Onsager's lower bound for Er⁶¹⁺

Er⁶¹⁺ (nitrogen-like erbium) has 7 electrons and a fixed nucleus, with H = Σᵢ(−½∇ᵢ² − 68/rᵢ) + W (continuum, nonrelativistic, atomic units), where W sums 1/rᵢⱼ over 21 pairs. Bound its lowest energy E by replacing W with a one-electron potential.

Bounds are rounded outwards (lower ones down, upper ones up). Gaps and percentages come from the printed numbers.

The Hartree–Fock determinant 1s² 2s² 2p³ ⁴S° gives E ≤ −7222.9. Its repulsion, 286.0, is a spherical Hartree energy of 371.0 less X = 85.0 for exchange and self-interaction. Dropping W leaves hydrogenic shells with 2 and 5 electrons, so E ≥ −68²(2/2 + 5/8) = −7514.0.

Smear each electron into a unit cloud ∝ exp(−|x − xᵢ|²/s²). By Newton's theorem two clouds repel by at most 1/rᵢⱼ, and the 7 clouds minus any screening charge σ have positive Coulomb energy, a square that we drop. If σ is a sum of Gaussians with charges q and radii a,

W ≥ Σᵢu(rᵢ) − D,  u(r) = Σq erf(r/√(a² + s²))/r − 1/(√(2π)s),  D = ΣΣqq′/√(π(a² + a′²)).

The electrons are now independent, so E is at least the sum of the 7 lowest levels of −½∇² − 68/r + u, less D. One Gaussian, with q = 6.73, a = 0.062 and s = 0.033, makes u = 6.73 erf(r/√0.004933)/r − 1/(0.033√(2π)) and D = 6.73²/(0.062√(2π)) ≤ 291.44. Sturm counts bound the levels from below, per electron: 1s² −2220.32, 2s² −518.82, 2p³ −511.25, so E ≥ −7012.03 − 291.44 ≥ −7303.5.

Mean radii run from 0.022 to 0.091, so let each electron take, at each r, the allowed s that makes u largest. Each row refits the parameters (the first four rows start from the later ones), and its gap is measured from −7222.9.

Gaussians in σ | total charge | allowed widths | E ≥ | gap | gap/X | seconds
1 | 6.73 | 0.033 | −7303.5 | 80.6 | 0.948 | 0.6
3 | 7.01 | 0.032 | −7302.1 | 79.2 | 0.932 | 0.4
3 | 7.01 | 0.022, 0.045 | −7290.8 | 67.9 | 0.799 | 0.6
3 | 7 | 0.019, 0.034, 0.055 | −7288.0 | 65.1 | 0.766 | 0.5
1 | 6.35 | all | −7292.0 | 69.1 | 0.813 | 0.4
2 | 6.89 | all | −7285.1 | 62.2 | 0.732 | 0.5
3 | 6.97 | all | −7285.0 | 62.1 | 0.731 | 2

Of the first row's gap, more Gaussians alone remove 1.7%, free widths alone 14%, and both 23%.

With the single width 0.032, (q, a) = (1.29, 0.034), (2.53, 0.06), (3.19, 0.088) gives D ≤ 296.35 and, per electron, the lower bounds 1s² −2218.14, 2s² −518.44, 2p³ −510.86, so E ≥ −7005.74 − 296.35 ≥ −7302.1.

The last row's (q, a) = (1.55, 0.022), (2.42, 0.055), (3, 0.1) gives D ≤ 316.43 (the unrounded sum of self-energies near 43.6, 42.5, 35.9 and cross terms near 71.5, 51.2, 71.8). At a few radii, with one term for each Gaussian and the smeared electron's self-energy last, adding the terms as rounded:

r | best s | u(r) | screened charge 68 − ru
0.01 | 0.016 | 62 + 47 + 33 − 25 = 117 | 66.8
0.02 | 0.019 | 52 + 45 + 33 − 21 = 109 | 65.8
0.05 | 0.031 | 29.1 + 35.7 + 30.0 − 12.9 = 81.9 | 63.9
0.1 | 0.053 | 15.3 + 22.6 + 23.7 − 7.5 = 54.1 | 62.6
0.2 | 0.11 | 7.7 + 11.8 + 14.1 − 3.6 = 30.0 | 62.0

Its lowest levels, beside those of the bare nucleus:

subshell | electrons | −68²/2n² | level ≥ | running sum
1s | 2 | −2312 | −2205.54 | −4411.08
2s | 2 | −578 | −515.87 | −5442.82
2p | 3 | −578 | −508.58 | −6968.56

So E ≥ −6968.56 − 316.43 ≥ −7285.0, and the gap of 62.1 is 0.86% of the upper bound's size and 22% of the repulsion. Deleting each Gaussian in turn, without refitting, costs 34, 41 and 36.

Evaluating each step in the determinant splits the gap (uncertified):

source | first row | last row
smearing | 46.33 | 31.10
square: clouds about their mean | 32.46 | 30.70
square: that mean minus σ | 1.39 | 0.01
the rest: orbital relaxation, mesh and rounding | 0.42 | 0.29

The hole energy, u minus the potential of σ, stands in for exchange. Per electron:

orbital | ⟨r⟩ | s there | exchange | hole energy | ratio
1s | 0.022 | 0.019 | −22.6 | −33.0 | 1.5
2s | 0.091 | 0.049 | −7.10 | −13.4 | 1.9
2p | 0.077 | 0.043 | −8.54 | −15.4 | 1.8

Summed over the determinant's electrons, hole energies overshoot exchange by 21 and 33 in shells n = 1 and 2. The gap is 12% of the 2p orbital's binding energy, 506.